A particle in a polyiamond of 25 triangles

·· ·· ▼A ▲B ▼C ▲D ▼E ▲F ··
·· ·· ▲G ▼H ▲I ▼J ▲K ·· ▲L
·· ·· ▼M ▲N ▼O ▲P ▼Q ▲R ▼S
▲T ▼U ▲V ▼W ▲X ▼Y ·· ·· ··

These equilateral triangles of side 1 are joined along their common edges. Bound the lowest eigenvalue λ₁ of the continuum −∇² with hard walls. How much must be known about the higher levels?

Bounds are rounded outwards (lower ones down, upper ones up), and the tabulated levels μ are rounded down and Ritz values up. Gaps come from the printed bounds.

The area is 25√3/4, so Faber–Krahn gives λ₁ ≥ 1.678. Along the three lattice directions, chord lengths ℓ are at most (4, 4, 4) in O; (4, 4, 3) in I, N and P; (4, 3, 3) in B, D, H, J, M, Q, W and Y. Each chord costs at least π²/ℓ², |∇ψ|² is 2/3 of the three squared derivatives' sum, and no triangle, listed or not, has a smaller Σ1/ℓ² than the first, so λ₁ ≥ (2π²/3)(1/16 + 1/16 + 1/16) ≥ 1.233.

Crouzeix–Raviart functions are linear on each triangle and match only at edge midpoints. Their lowest level μ obeys μu = 16u − 4s, where s sums u over the other edges of an edge's two triangles. By Collatz–Wielandt, the largest s/u for any positive u on the 28 inner edges bounds μ from below:

edge | u | s | s/u ≤
AB | 27 | 35 + 57 = 92 | 3.408
BC | 35 | 27 + 57 + 37 = 121 | 3.458
BH | 57 | 27 + 35 + 50 + 84 = 196 | 3.439
CD | 37 | 35 + 31 + 61 = 127 | 3.433
DE | 31 | 37 + 61 + 9 = 107 | 3.452
DJ | 61 | 37 + 31 + 86 + 55 = 209 | 3.427
EF | 9 | 31 | 3.445
GH | 50 | 57 + 29 + 84 = 170 | 3.400
GM | 29 | 50 + 48 = 98 | 3.380
HI | 84 | 57 + 50 + 86 + 97 = 290 | 3.453
IJ | 86 | 61 + 84 + 97 + 55 = 297 | 3.454
IO | 97 | 84 + 86 + 82 + 83 = 335 | 3.454
JK | 55 | 61 + 86 + 43 = 190 | 3.455
KQ | 43 | 55 + 60 + 33 = 148 | 3.442
LS | 4 | 11 | 2.750
MN | 48 | 29 + 82 + 55 = 166 | 3.459
NO | 82 | 97 + 48 + 55 + 83 = 283 | 3.452
NW | 55 | 48 + 82 + 28 + 31 = 189 | 3.437
OP | 83 | 97 + 82 + 60 + 48 = 287 | 3.458
PQ | 60 | 43 + 83 + 48 + 33 = 207 | 3.450
PY | 48 | 83 + 60 + 23 = 166 | 3.459
QR | 33 | 43 + 60 + 11 = 114 | 3.455
RS | 11 | 4 + 33 = 37 | 3.364
TU | 3 | 9 | 3.000
UV | 9 | 3 + 28 = 31 | 3.445
VW | 28 | 55 + 9 + 31 = 95 | 3.393
WX | 31 | 55 + 28 + 23 = 106 | 3.420
XY | 23 | 48 + 31 = 79 | 3.435

So μ ≥ 16 − 4×83/24 = 13/6, from MN and PY. Liu's bound 1/λ₁ ≤ 1/μ + (0.1893h)² allows for what such functions miss on triangles of side h. With h = 1 it gives λ₁ ≥ 2.010. From above, take a continuous piecewise linear ψ with these values on the lattice with h = 1/2, where dots lie on the wall:

         ·   ·   ·   ·   ·   ·   ·
           ·   3   7   7   3   1   ·
             ·  10  13  10   ·   ·   ·
           ·  10  17  17  10   ·   ·   ·
         ·   7  16  20  17   8   ·   0   ·
           ·  10  17  17  11   4   1   ·
     ·   ·   ·  10  13   9   ·   ·   ·
   ·   0   1   3   6   6   ·
 ·   ·   ·   ·   ·   ·   ·

With Σψ² = 3570 and Σψψ′ = 9016 over neighbouring pairs, λ₁ ≤ 32(10710 − 9016)/(10710 + 9016) ≤ 2.749. On finer meshes, the same two methods give:

h | edges | μ | lower | upper | gap/upper | time
1/2 | 131 | 2.404 | 2.353 | 2.738 | 14% | 7 ms
1/4 | 562 | 2.4819 | 2.468 | 2.599 | 5.0% | 20 ms
1/8 | 2324 | 2.5119 | 2.508 | 2.555 | 1.8% | 50 ms
1/16 | 9448 | 2.523 | 2.522 | 2.540 | 0.71% | 0.3 s (also bounding λ₂ to λ₅)

The finest mesh also proves λ₂ ≥ ρ = 5.36. For a normalized trial state u of energy Λ < ρ and a field σ with div σ = −Λu, let η² = ∫|σ − ∇u|². Lehmann–Goerisch gives 1/λ₁ ≤ 1/Λ + ρη²/(Λ²(ρ − Λ)).

degree | triangles | η² | lower | upper Λ | gap/upper | time
2 | 100 | 0.031 | 2.496 | 2.554 | 2.3% | 10 ms
4 | 100 | 0.0073 | 2.522 | 2.536 | 0.55% | 10 ms
2 | 216, graded | 0.0048 | 2.5264 | 2.5355 | 0.36% | 10 ms
4 | 332, graded | 3.5×10⁻⁵ | 2.531170 | 2.531237 | 0.0026% | 30 ms

Keep degree 4 without grading, whose lowest Ritz values are 2.5358, 5.393, 7.076 and 9.081. With n states, ρ must bound level n + 1 and exceed the n-th of these.

n | source of ρ | ρ | λ₁ ≥ | gap/2.5358
1 | two equal discs (Krahn–Szegő) | 3.35 | 2.506 | 1.2%
1 | h = 1/2 | 4.80 | 2.520 | 0.62%
1 | h = 1/4 | 5.19 | 2.521 | 0.58%
1 | h = 1/16 | 5.36 | 2.522 | 0.54%
2 | h = 1/16 | 7.02 | 2.524 | 0.47%
4 | h = 1/16 | 11.1 | 2.5263 | 0.37%